Free energy of the three-state Potts antiferromagnet in a field on the close-packed triangular bilayer

The infinite close-packed triangular bilayer has sites A and B in each cell (x,y). The bonds are A–A(1,0), A–A(0,1), A–A(1,−1), A–B, A–B(−1,0), A–B(0,−1), B–B(1,0), B–B(0,1), B–B(1,−1) and their translates, where a bare letter means cell 0. Each site has a colour a, b or c. δᵢⱼ is 1 for equal colours, uᵢ is 1 for colour a, and both are otherwise 0. The Boltzmann weight has a factor (4/5)^δᵢⱼ for each bond and (3/2)^uᵢ for each site. Z sums these weights on a box of N sites with free boundaries. Bound p = lim (ln Z)/N, which is −βf per site.

Bounds are rounded outwards (lower ones down, upper ones up). Gaps and percentages come from the printed numbers.

Give the states a, b, c independent probabilities (5/13, 4/13, 4/13) on every site. By Gibbs–Bogoliubov, p is at least any state's entropy plus its mean log weight, here 1.09283 + 1.51775 ln(4/5) + (5/13) ln(3/2), so p ≥ 0.9101.

Order the sites by y, then x, then letter, and write the weight as a product of one factor W per site, which depends on that site and on a few earlier ones, its shield. Summing over the last site turns its W into a number R(shield), and so on backwards, so each site multiplies Z by between min R and max R. Moving a positive factor from some sites in one W to their translates in another leaves p unchanged, and can make R more even. Each site is numbered 0, and its shield 1, 2, … is the first k of its list, but always includes those before the semicolon, with which it interacts.
A: B(−1,0), A(−1,0), A(1,−1), B(0,−1), A(0,−1); B(1,−1), A(2,−1), B(2,−1)
B: A, B(−1,0), B(1,−1), B(0,−1); B(2,−1), A(2,−1), A(1,−1), A(3,−1)
Shield states are listed up to exchanging b and c.

With nothing moved, only the sites that interact with site 0 matter.
A: W = (4/5)^(δ₀₁ + δ₀₂ + δ₀₃ + δ₀₄ + δ₀₅) · (3/2)^u₀. The 122 sums run from R(aaabc) = 0.768 + 2×0.800 = 2.368 to R(bbbbb) = 1.500 + 0.328 + 1 = 2.828.
B: W = (4/5)^(δ₀₁ + δ₀₂ + δ₀₃ + δ₀₄) · (3/2)^u₀. The 41 sums run from R(aabc) = 0.960 + 2×0.800 = 2.560 to R(bbbb) = 1.500 + 0.410 + 1 = 2.910.
Hence, rounding outwards, 2.368 × 2.560 ≤ e^(2p) ≤ 2.828 × 2.910, and 0.901 ≤ p ≤ 1.054.

At k = 4, move factors from 2,5 of A to 0,3 of A; 5 of A to 0 of A; 1 of A to 0 of B; 4 of A to 0 of B and 4 of B to 0 of B.
A: W = (4/5)^(δ₀₁ + δ₀₂ + δ₀₃ + δ₀₄ + δ₀₅) · (3/2)^u₀ · (30/29)^(δ₀₃ − δ₂₅) · (21/22)^(u₀ − u₅) · (29/28)^(u₁ + u₄). The 122 sums run from R(bcabc) = 1.145 + 2×0.619 = 2.383 to R(abaaa) = 0.682 + 0.899 + 1.124 = 2.705.
B: W = (4/5)^(δ₀₁ + δ₀₂ + δ₀₃ + δ₀₄) · (3/2)^u₀ · (28/29)^(2u₀) · (15/16)^(u₀ − u₄). The 41 sums run from R(aabc) = 0.839 + 2×0.800 = 2.439 to R(bbba) = 1.11867 + 0.54613 + 1.06667 ≈ 2.731.
Hence, rounding outwards, 2.382 × 2.439 ≤ e^(2p) ≤ 2.705 × 2.732, and 0.879 ≤ p ≤ 1.001.

Next, arbitrary moved factors are optimized for each side separately, the lower one by a local search. The upper bound is then the Markov entropy decomposition, which replaces the entropy per site by that of a site given its shield. Gaps are relative to Δ = p − 0.8991, the gain over uniformly random states, which is 0.0320 at the midpoint of the best bounds.
k | shield states | p ≥ | p ≤ | gap/Δ | time
4 | 163 | 0.918 | 0.943 | 78% | 0.3 s
5 | 244 | 0.920 | 0.943 | 72% | 0.3 s
6 | 730 | 0.925 | 0.940 | 47% | 0.6 s
7 | 2,188 | 0.9298 | 0.9325 | 8.4% | 3 s
8 | 6,562 | 0.9301 | 0.9321 | 6.3% | 30 s

Adding A(2,−1) for A and A(1,−1) for B at k = 7 divides the gap by 5.6, while adding B(2,−1) for B at k = 5 removes 8.0% of it. The Bethe approximation, 0.9342, lies 6.6% of Δ above the best upper bound. At k = 5, the upper bound is 1.054 with nothing moved, 1.008 with one-site factors and 0.943 with pairs, as with all factors.

The local distribution that attains the k = 8 upper bound has, uncertified, ⟨δᵢⱼ⟩ = 0.296 and ⟨uᵢ⟩ = 0.388, against 0.337 and 0.385 in the product state. With the weight (3/2)^(uᵢ) changed to w^(uᵢ), w = 15/11 gives p ≤ 0.8958 and w = 33/20 gives p ≤ 0.9697. As p is convex in ln w, with slope ⟨uᵢ⟩, chords to p ≥ 0.9301 prove 0.359 ≤ ⟨uᵢ⟩ ≤ 0.416, averaged over sites.